Bosons with three-body repulsion on the face-centred cubic lattice at fixed chemical potential: moment bootstrap

Each site of the infinite face-centred cubic lattice holds any number of bosons, n = b†b. A site has 12 neighbours.
H = −Σ_⟨ij⟩ (b_i†b_j + h.c.) + 20 Σ n_i(n_i − 1) + (10/3) Σ n_i(n_i − 1)(n_i − 2) − 55 Σ n_i.
Bound e, the lowest energy per site over all particle numbers.

Bounds and proved ranges are rounded outwards (lower ends down, upper ends up). Gaps come from the rounded bounds.

For a first lower bound, dropping (b_i − b_j)†(b_i − b_j) ≥ 0 from every bond leaves 20n(n − 1) + (10/3)n(n − 1)(n − 2) − 67n on each site. For n = 0, 1, 2, … this convex function starts 0, −67, −94, −61, 52, so e ≥ −94.

Trial states give the upper bounds −74.88 from a mean-field product with ⟨n⟩ = 1.86 and |⟨b⟩| = 1.03; −74.95 from a product of clusters of 4 sites.

The bootstrap works with the moments of a large periodic lattice's ground state, which stays a ground state when averaged over the space group, complex conjugation and the global phase. Let 1 be a neighbour of site 0, and average over the choices. Then
e = −55⟨n⟩ + 20⟨b†²b²⟩ + (10/3)⟨b†³b³⟩ − 12⟨b₀†b₁⟩.
Minimizing this under constraints that the ground state obeys gives a lower bound. For any operators O, the matrix ⟨O†O′⟩ is positive (positivity), and ⟨[H, O]⟩ = 0 (stationarity). As no O can lower the energy, the matrix G(O, O′) = ½⟨O†[H, O′] + O′†[H, O]⟩ is positive too (stability). For example,
G(b, b) = 55⟨n⟩ − 40⟨b†²b²⟩ − 10⟨b†³b³⟩ + 12⟨b₀†b₁⟩
G(b†, b†) = −55 + 25⟨n⟩ + 70⟨b†²b²⟩ + 10⟨b†³b³⟩ − 12⟨b₀†b₁⟩
G(n, n) = 12⟨b₀†b₁⟩
G(b², b²) = 70⟨b†²b²⟩ − 100⟨b†³b³⟩ − 20⟨b†⁴b⁴⟩ + 24⟨b₀†²b₀b₁⟩
G(b†b², b†b²) = 15⟨b†²b²⟩ − 105⟨b†³b³⟩ − 90⟨b†⁴b⁴⟩ − 10⟨b†⁵b⁵⟩ + 24⟨b₀†²b₀b₁⟩ + 12⟨b₀†³b₀²b₁⟩
G(b†², b†²) = −140 + 320⟨n⟩ + 770⟨b†²b²⟩ + 260⟨b†³b³⟩ + 20⟨b†⁴b⁴⟩ − 48⟨b₀†b₁⟩ − 24⟨b₀†²b₀b₁⟩
G(b, b†b²) = 15⟨b†²b²⟩ − 60⟨b†³b³⟩ − 10⟨b†⁴b⁴⟩ + 12⟨b₀†²b₀b₁⟩

The first rung is positivity for the operators 1, b₀², b₀³, and b, b† and n on site 0 and its 12 neighbours. Later rungs add stationarity and stability, which grow with the moments in use, and these groups of operators with their adjoints (not counting any that the first rung has):
hops (24 operators): b_i†b_j, n_j on bonds at site 0
cubics (122 operators): b_i, n_i b_i, n_i b_j, b_i†b_j² on the hops' bonds
pairs (49 operators): b_i², b_i b_j there
quartics (73 operators): b_i†²b_i², b_i†²b_i b_j, n_i n_j there
integers: ⟨O†(n₀ − m)(n₀ − m − 1)O′⟩ is positive, for m = 0…3 and O of degree 2 or less
Each dual certificate is checked in interval arithmetic. Its residual is controlled by a priori bounds ⟨b†ᵏbᵏ⟩ ≤ 2.7, 4.5, 5.7, 4.9, … for k = 1, 2, …, which follow from G(bᵏ, bᵏ) ≥ 0.

Each row keeps the earlier constraints. Where there was a choice, the first column shows the gap that each candidate would leave, and the best was taken. Gaps to −74.95 are relative to the size of the best trial state's hopping energy, which is 12.8.
gap if added | added | moments | largest matrix | e ≥ | gap | seconds (other candidates excluded)
– | first rung | 11 | 14 | −94.62 | 154% | 0.04
– | stationarity and stability | 23 | 14 | −94.62 | 154% | 0.04
hops 53%, cubics 24%, pairs 154%, quartics 110%, integers 154%* | cubics | 91 | 74 | −78.01 | 24% | 0.3
hops 14%, pairs 24%, quartics 19%, integers 23% | hops | 174 | 74 | −76.75 | 14% | 0.5
pairs 14%, quartics 13%, integers 14% | quartics | 359 | 111 | −76.66 | 13% | 2
pairs 13%, integers 13% | integers | 359 | 111 | −76.59 | 13% | 3
– | pairs | 419 | 111 | −76.58 | 13% | 4
The last rung has 12 stationarity equations. Its gap is 18% without hops, 17% without cubics, 14% without stability, 14% without quartics and still 13% without any one of integers, stationarity or pairs. An asterisk means that the solver stalled short of the optimum, and the entry is the best that was certified with those constraints or some of them.

Some optimal moments of the first and last rungs follow. They are uncertified, and quantities at an optimum use their unrounded values. Extremizing a moment on the last rung, with the energy held below the best trial state's, proves a range for it. A dash marks a first-rung moment that isn't in e.
moment | first rung | last rung | proved range
⟨n⟩ | 2.17 | 1.88 | 1.64 to 2.05
⟨b†²b²⟩ | 2.56 | 1.92 | 1.35 to 2.43
⟨b₀†b₁⟩ | 2.17 | 1.12 | 0.70 to 1.40
⟨n₀n₁⟩ | – | 3.50 | 2.67 to 4.17
⟨b†³b³⟩ | 0.00 | 0.52 | 0.19 to 1.19
The bounds leave open whether the density is exactly 2. In all, −76.58 ≤ e ≤ −74.95. Fitted to the last rung's moments, the operator A ≈ b₀ + 0.29n₀b₀ + 0.52 Σ_j b_j + 0.072n₀ Σ_j b_j − 0.56 Σ_j n_j b_j has ⟨A†A⟩ = 0.067 before rounding, against 1.9 for its first term alone, so its square is a nearly tight constraint.

With stationarity, stability, cubics, hops and quartics added, at other chemical potentials:
coefficient of Σ n | e ≥ | trial state's e | ⟨n⟩
−35 | −43.14 | −41.44 | 1.22 to 1.69
−45 | −58.98 | −57.17 | 1.41 to 1.88
−65 | −96.10 | −94.35 | 1.78 to 2.22
−75 | −117.18 | −115.18 | 1.93 to 2.39